A gap by homotopy, when a simple bound is too crude: 4 electrons in 5 orbitals of [HC≡C···H···SiH₃]⁺ with H1 1.09 Å from C2 and 2.16 Å from Si

The reacting complex [HC≡C···H···SiH₃]⁺, with H1 1.09 Å from C2 and 2.16 Å from Si, in a straight line. Its heavy atoms lie along y. Bond lengths in Å: C2–C3 1.19. We keep 4 electrons in 5 localized RHF/def2-SVP orbitals, and freeze the other 26. Filled in the mean field: 1 = σ(H1–C2), 2 = πz(C2–C3). Empty: 3 = py(Si), 4 = πz*(C2–C3), 5 = σ*(H1–C2).
H = Σ h_pq E_pq + ½ Σ (pq|rs) (E_pq E_rs − δ_qr E_ps), where E_pq = a†_p↑ a_q↑ + a†_p↓ a_q↓. It is defined by these rounded integrals, in millihartree, with h_pq = h_qp and (pq|rs) = (qp|rs) = (rs|pq). Any others are small, and are set to zero.
h11 = −2355, h22 = −1780, h33 = −982, h44 = −1429, h55 = −1474, h13 = −147, h15 = 136, h24 = −224, h35 = 172
(11|11) = 678, (11|22) = 365, (11|33) = 254, (11|44) = 378, (11|55) = 667, (22|22) = 483, (22|33) = 154, (22|44) = 485, (22|55) = 391, (33|33) = 387, (33|44) = 153, (33|55) = 255, (44|44) = 519, (44|55) = 404, (55|55) = 706
(12|12) = 19, (13|13) = 22, (14|14) = 27, (15|15) = 162, (24|24) = 136, (25|25) = 16, (34|34) = 1, (35|35) = 8, (45|45) = 25
(11|13) = 77, (11|15) = 10, (11|24) = 119, (11|35) = −6, (22|13) = 36, (22|15) = −81, (22|24) = 9, (22|35) = −19, (33|13) = −23, (33|15) = 41, (33|24) = 28, (33|35) = 10, (44|13) = 39, (44|15) = −87, (44|24) = −12, (44|35) = −20, (55|13) = 73, (55|15) = 3, (55|24) = 127, (55|35) = −8
(12|14) = 22, (12|23) = 2, (12|25) = −15, (12|34) = 3, (12|45) = −19, (13|15) = −8, (13|24) = 16, (14|23) = 3, (14|25) = −18, (14|34) = 4, (14|45) = −24, (15|24) = −35, (15|35) = 25, (23|25) = −2, (23|45) = −2, (24|35) = −7, (25|34) = −3, (25|45) = 19, (34|45) = −4

The aim is a proved window on the lowest singlet level of one symmetry, starting from an operator below H whose levels can be written down. The exact low levels and their states were computed first, by diagonalization. No proof relies on them, but they were used to pose the problem, and help to choose the symmetry, where to start, which bounds to try or keep and when to stop. A ket such as |2u0d0⟩ is the normalized, spin-adapted configuration with those occupations n1, n2, …, where u and d are single electrons that raise and lower the running spin by ½ (Condon–Shortley phases, creators in orbital order). Numbers are shown rounded, so 0.00 need not be exactly zero, and bounds are rounded outwards. Any number whose inputs aren't all shown comes from unrounded values, and a list of the lowest or largest may stop within a tie.

Setting up
Every term of H conserves the parity of n2 + n4. E₁ ≤ E₂ ≤ … are the levels of H on the 28 singlet configurations of 4 electrons with n2 + n4 even.
Measure energies from ⟨22000|H|22000⟩ = 2h11 + 2h22 + (11|11) + (22|22) + 4(11|22) − 2(12|12) = −2·2355 − 2·1780 + 678 + 483 + 4·365 − 2·19 = −5687. The mean field of |22000⟩, F_pq = h_pq + Σ_r n_r [(pq|rr) − ½(pr|rq)], has F11 = −966, F22 = −586, F33 = −188, F44 = 134, F55 = 464 and F35 = 132, with the rest at most 1 in size.
The lowest diagonal energies:
  |22000⟩ at 0
  ⟨2u0d0|H|2u0d0⟩ = F44 − F22 − (22|44) + 2(24|24) = 134 + 586 − 485 + 2·136 = 507 (πz → πz*)
  ⟨u2d00|H|u2d00⟩ = F33 − F11 − (11|33) + 2(13|13) = −188 + 966 − 254 + 2·22 = 568 (σ → py(Si))
  |20020⟩ at 774

A trial state for E₁
Let ψ be the normalized lowest state in a trial space of selected configurations, with the mean μ (an upper bound), the residual r = (H − μ)ψ and the variance σ² = |r|². Select |22000⟩. Then μ = 0.0 and σ² = 50900. Adding a configuration f, with residual r and Δ = H_ff − μ, should lower μ by the second-order gain √(Δ²/4 + r²) − Δ/2 ≈ r²/Δ. Each addition cancels its share of σ², but brings new residuals.
Candidates to add:
  |20020⟩ (πz² → πz*²): r = 136, Δ = 774, gain 23, share 36%
  |uu0dd⟩: r = −29.4, Δ = 1465.5, gain 0.59, share 2%
  |ud0ud⟩: r = 53, Δ = 1212.5, gain 2.3, share 6%
  |02002⟩ (σ² → σ*²): r = 162, Δ = 1900, gain 14, share 52%
Add |20020⟩ and |02002⟩, the best two of these for μ. Then μ = −36.38 and σ² = 6770. If the first level is E and the second is at least β > μ, then ⟨(H − E)(H − β)⟩ ≥ 0 gives Temple's bound E ≥ μ − σ²/(β − μ), whose last term is the loss.

Dropping every square
For any occupations ν, put ρ_pp = n_p − ν_p and, for p < q, ρ_pq = E_pq + E_qp. With a and b running over these pairs, H = c + Σ u_a ρ_a + W, where W = ½ Σ (a|b) ρ_a ρ_b and u_pq = h_pq + Σ_r [ν_r (pq|rr) − ½(pr|rq)]. Any part of W with a positive definite matrix is a sum of squares and can be dropped, as in Onsager's argument.
Take ν from |22000⟩, so that u_pq = F_pq + ½ Σ_r (ν_r − 1)(pr|rq):
  u11 = −966 + ½(678 + 19 − 22 − 27 − 162) = −723
  u22 = −586 + ½(19 + 483 − 136 − 16) = −411
  u33 = −188 + ½(22 − 387 − 1 − 8) = −375
  u44 = 134 + ½(27 + 136 − 1 − 519 − 25) = −57
  u55 = 464 + ½(162 + 16 − 8 − 25 − 706) = 183.5
  u13 = 0 + ½(77 + 2 + 23 − 4 − 25) = 36.5
  u15 = 7, u24 = 13, u35 = 128
There W has the mean ½ Σ (pq|pq)⟨ρ_pq²⟩ = 22 + 27 + 162 + 136 + 16 = 363, so c = −363. The rounded matrix (a|b) is positive definite, by an exact check, once 1 is added to each (pq|pq) with p < q. As ρ_pq² ≤ 4, this shows that W ≥ −½·1·4·10 = −20. That leaves the one-electron operator 1885 + Σ u_pq E_pq. Rotating the orbitals within each symmetry to diagonalize u turns its diagonal into −726.8, −411.5, −399.3, −56.5 and 211.7. The lowest fillings in this sector:
  22000, one singlet: 1885 − 2·726.8 − 2·411.5 = −391.6
  20200, one singlet: −391.6 + 2·411.5 − 2·399.34 = −367.3
  12100, one singlet: −391.6 + 726.8 − 399.3 = −64.1
  21010, one singlet: −391.62 + 411.48 − 56.52 = −36.7
  20101, one singlet: −391.6 + 2·411.48 − 399.34 + 211.7 = 243.7
  02200, one singlet: −391.6 + 2·726.8 − 2·399.3 = 263.4
  11110, two singlets: −391.62 + 726.83 + 411.48 − 399.34 − 56.52 = 290.8
  20020, one singlet: −391.6 + 2·411.48 − 2·56.52 = 318.3
So E₁ ≥ −392, E₂ ≥ −368, E₆ ≥ 263 and E₇ ≥ 290. With β = −368, which isn't above μ, there's no bound yet.

Putting the squares back gradually
Call that one-electron operator B. As V = H − B ≥ 0, every level of H(s) = B + sV rises with s. So start from a level of B that is high enough, and raise s, so that the level below rises towards it. A lower bound on that level there holds for all larger s, which leaves one level fewer to follow (Goerisch's and Plum's homotopy).
The eigenvalues θ₁ ≤ θ₂ ≤ … of H in a trial space of selected configurations (Ritz values) bound the levels from above. Their unit vectors φ_k, with the largest coefficient positive, have residuals r_k = (H − θ_k)φ_k outside that space. Lehmann's bound is Temple's for m states at once. If level m + 1 is at least β > θ_m, then levels 1 to m are at least the eigenvalues, in order, of the matrix L_kl = θ_k δ_kl − r_k·r_l/√((β − θ_k)(β − θ_l)). For every s, select the 24 configurations with at most three electrons moved from |22000⟩. Each bound is L's top eigenvalue. At each stage, scan all the remaining s up to 1, in steps of 0.02, and take the one with the highest bound plus 15s, which favours long steps. The rows show that s, up to two others near it and the one nearest the estimate. The homotopy was run from each of B's levels 3 to 8, in each of two trial spaces. The run below was picked, among those of at most four stages that raise s at least twice, for a wide gap at a low cost.
At s = 0, θ₆ = 263 belongs to 0.94|02200⟩ − 0.29|02u0d⟩ + …, in which ⟨V⟩ = 1211. So it should reach β = 290 near s = 27/1211 = 0.02. From the scan:
  s = 0: θ₆ = 263.4, L66 = 263.38 − 0.848/26.6 = 263.3, level 6 ≥ 263
  s = 0.02: θ₆ = 287.5, L66 = 287.54 − 5.29/2.46 = 285.4, level 6 ≥ 285
Take s = 0.02, so E₆ ≥ 285.
At s = 0.02, θ₅ = 263 belongs to 0.90|20u0d⟩ + 0.30|20200⟩ + …, in which ⟨V⟩ = 959. So it should reach β = 285 near s = 0.02 + 22/959 = 0.04. From the scan:
  s = 0.02: θ₅ = 262.9, L55 = 262.9 − 19.6/22.1 = 262.0, level 5 ≥ 262
  s = 0.04: θ₅ = 282.0, L55 = 282.04 − 34.3/2.96 = 270.45, level 5 ≥ 270
  s = 0.08: θ₅ = 320.0, too far
Take s = 0.04, so E₅ ≥ 270.
At s = 0.04, θ₄ = −14 belongs to 0.98|2u0d0⟩ + 0.12|uudd0⟩ + …, in which ⟨V⟩ = 564. So it should reach β = 270 near s = 0.04 + 284/564 = 0.54. From the scan:
  s = 0.5: θ₄ = 249.5, L44 = 249.485 − 66.4/20.5 = 246.25, level 4 ≥ 246
  s = 0.52: θ₄ = 260.6, L44 = 260.63 − 100.5/9.37 = 249.9, the other entries lift the top eigenvalue to 252.2, level 4 ≥ 252
  s = 0.54: θ₄ = 276.7, too far
Take s = 0.52, so E₄ ≥ 252. There θ₃ = 254.1 leaves no room for another step, but the same matrix gives E₃ ≥ 217. There θ₂ = 217.8 leaves no room for another step, but the same matrix gives E₂ ≥ 86.

Closing the window on E₁
With β = 86, E₁ ≥ −36.38 − 6770/122 = −92. From here, aim for a window of at most 2 on E₁.

Improving the trial state for E₁
The largest |r| are 53 on |ud0ud⟩, 38 on |00022⟩ and 26 on |02u0d⟩. Totals above each cut:
  above 30: two configurations, gain 2.8, share 62%
  above 20: five configurations, gain 3.7, share 86%
  above 10: nine configurations, gain 4.5, share 99%
  above 2: 13 configurations, gain 4.6, share 99.9%
This step's goal is to bring the window on E₁ below 1.8. Of the cuts on |r| that were tried (50, 30, 20 and 10), take the highest that meets the goal. Add all above 10, which takes the trial space from three to 12 configurations. Then μ = −41.09 and σ² = 228. So E₁ ≥ −41.088 − 228/127 = −42.89.

Result
So E₁ lies in [−42.89, −41.08], a window of 1.81. Diagonalization gives E₁ = −41.250 and E₂ = 450 (computed).